Stability against breakup of charges (−2, +2, −1, −2, +3) of masses (10, 3, 3, 3, 1) in a plane

Five point charges move in a continuous plane, with H = Σ pᵢ²/2mᵢ + Σᵢ<ⱼ qᵢqⱼ/rᵢⱼ and ħ = 1. Particles 1 to 5 have charges −2, +2, −1, −2, +3 and masses 10, 3, 3, 3, 1. E is the bottom of the spectrum, at zero total momentum. Labels such as 12 name groups of particles. Is there a bound state, and by how much?

All bounds are rounded outwards (lower ones down, upper ones up), with T rounded up. Percentages come from the printed numbers and, except the first trial function's, are rounded down.

By the HVZ theorem the continuum starts at the lowest breakup into two fragments. A trial energy proves binding only against lower bounds on those. A fragment with no attraction counts as 0, and a pair with attraction −g/r and ν = 1/mᵢ + 1/mⱼ has −2g²/ν. Triples are bounded below by a verified local energy (Barta) or by their pairs, and quadruples by a splitting into triples. Upper bounds come from Gaussians or from their own breakups. Rounded outwards:
12: g = 4, ν = 13/30, energy [−73.847, −73.846]
15: g = 6, ν = 1.1, energy [−65.455, −65.454]
23: g = 2, ν = 2/3, energy −12
24: g = 4, ν = 2/3, energy −48
35: g = 3, ν = 4/3, energy −13.5
45: g = 6, ν = 4/3, energy −54
123: [−74.185, −73.846], not shown to be below its pair 12
124: [−75.071, −74.694], at least 1.1% below its pair 12
125: [−74.897, −74.392], at least 0.73% below its pair 12
135: [−70.156, −69.853], at least 6.7% below its pair 15
145: [−87.314, −86.723], at least 32% below its pair 15
234: [−48.149, −48.000], not shown to be below its pair 24
235: [−13.540, −13.500], not shown to be below its pair 35
245: [−54.177, −54.000], not shown to be below its pair 45
345: [−58.255, −57.928], at least 7.2% below its pair 45
1234: [−75.854, −74.694]
1235: [−103.593, −90.828]
1245: [−164.896, −135.067]
1345: [−89.944, −86.723]
2345: [−80.069, −66.000]

The breakups are:
fragments | their charges | energy
1245 + 3 | +1, −1 | [−164.896, −135.067]
345 + 12 | 0, 0 | [−132.102, −131.774]
123 + 45 | −1, +1 | [−128.185, −127.846]
135 + 24 | 0, 0 | [−118.156, −117.853]
234 + 15 | −1, +1 | [−113.604, −113.454]
145 + 23 | −1, +1 | [−99.314, −98.723]
1235 + 4 | +2, −2 | [−103.593, −90.828]
124 + 35 | −2, +2 | [−88.571, −88.194]
1345 + 2 | −2, +2 | [−89.944, −86.723]
1234 + 5 | −3, +3 | [−75.854, −74.694]
125 + 34 | +3, −3 | [−74.897, −74.392]
2345 + 1 | +2, −2 | [−80.069, −66.000]
245 + 13 | +3, −3 | [−54.177, −54.000]
235 + 14 | +4, −4 | [−13.540, −13.500]
134 + 25 | −5, +5 | 0
The lowest is 1245 + 3. If the lowest breakup has oppositely charged fragments, their 1/r tail binds them. So it's enough to get below the breakups whose fragments aren't oppositely charged, which lie at or above −132.102 (345 + 12). The fragments 1245 + 3 already do, so the system is bound whatever a trial function gives.

A first trial function is exp(−Σ aᵢⱼrᵢⱼ²), with a₁₂ = 130, a₁₅ = 0.31, a₂₃ = 0.36, a₂₄ = 0.38, a₃₅ = 0.85, a₄₅ = 31 and the rest zero. Its kinetic energy is Σaν ≈ (130 × 13/30 + 0.31 × 1.1 + 0.36 × 2/3 + 0.38 × 2/3 + 0.85 × 4/3 + 31 × 4/3) ≈ 99.6. Each ⟨1/r⟩ is √(2π/Ω), where Ω is the pair's resistance in a network of conductances aᵢⱼ: Ω₁₂ = 0.007680, Ω₁₃ = 1.357, Ω₁₄ = 1.075, Ω₁₅ = 1.069, Ω₂₃ = 1.353, Ω₂₄ = 1.073, Ω₂₅ = 1.067, Ω₃₄ = 0.9452, Ω₃₅ = 0.9209, Ω₄₅ = 0.03202. The potential energy is −4 × 28.60 + 2 × 2.152 + 4 × 2.418 − 6 × 2.424 − 2 × 2.155 − 4 × 2.420 + 6 × 2.427 + 2 × 2.578 − 3 × 2.612 − 6 × 14.01 ≈ −201.1. The total, about −101.5, is 38% short of −164.896.

Sums of such Gaussians, with every aᵢⱼ locally optimized as a random search adds terms, under a growing cap on their widths, give in ball arithmetic the upper bounds U. Margins are relative, and rounded down.
Gaussians | U | margin below −164.896 | below −135.067 (no proof) | seconds
1 | −102.7 | −37.8% | −24.0% | 0.06
4 | −125.9 | −23.7% | −6.79% | 0.4
12 | −130.6 | −20.8% | −3.31% | 1.1
35 | −138.604 | −16.0% | 2.61% | 2.4
100 | −140.014 | −15.1% | 3.66% | 5.3
300 | −140.354 | −14.9% | 3.91% | 24

The system is bound, as argued above. But U doesn't get below −164.896, so no least binding energy is proved. A separate splitting of H into triples gives E ≥ −184.98, so the binding energy is at most 50.0.

In the last trial state (⟨1/r⟩ is rounded so as to raise the energy, and ⟨r⟩ is uncertified):
pairs | qᵢqⱼ | ⟨1/r⟩ | ⟨r⟩ | ⟨r⟩ of the pair alone
12 | −4 | 30.340 | 0.0712 | 0.0542
13 | +2 | 7.0681 | 0.229 | –
14 | +4 | 11.295 | 0.135 | –
15 | −6 | 15.311 | 0.133 | 0.0917
23 | −2 | 7.7590 | 0.231 | 0.167
24 | −4 | 15.586 | 0.129 | 0.0833
25 | +6 | 10.217 | 0.155 | –
34 | +2 | 6.5390 | 0.244 | –
35 | −3 | 7.8336 | 0.237 | 0.222
45 | −6 | 16.634 | 0.117 | 0.111
Its potential energy is thus V ≤ −280.69, and its kinetic energy is found to be T ≤ 153.23/m₁ + 139.80/m₂ + 10.790/m₃ + 61.301/m₄ + 54.403/m₅. For other masses the same state, best dilated, gives E ≤ −V²/(4T). That proves binding if it's below each breakup whose fragments don't have opposite charges, since a 1/r tail binds any that do. For a fragment of three or more, lighter particles keep the lower bound, and ones f times as heavy at worst multiply it by f. For example:
change | T | E ≤ | those breakups ≥ | verdict
m₁ × 0.8 | 144.19 | −136.60 | −128.08 (12 + 345) | bound
m₁ × 1.25 | 137.30 | −143.45 | −135.70 (135 + 24) | bound
m₂ × 0.8 | 152.01 | −129.57 | −120.20 (12 + 345) | bound
m₂ × 1.25 | 131.04 | −150.31 | −145.53 (12 + 345) | bound
m₃ × 0.8 | 141.26 | −139.43 | −132.11 (12 + 345) | bound
m₃ × 1.25 | 139.64 | −141.05 | −146.67 (12 + 345) | undecided
m₄ × 0.8 | 145.47 | −135.40 | −132.11 (12 + 345) | bound
m₄ × 1.25 | 136.27 | −144.54 | −146.67 (12 + 345) | undecided
m₅ × 0.8 | 153.96 | −127.93 | −132.11 (12 + 345) | undecided
m₅ × 1.25 | 129.48 | −152.12 | −146.67 (12 + 345) | bound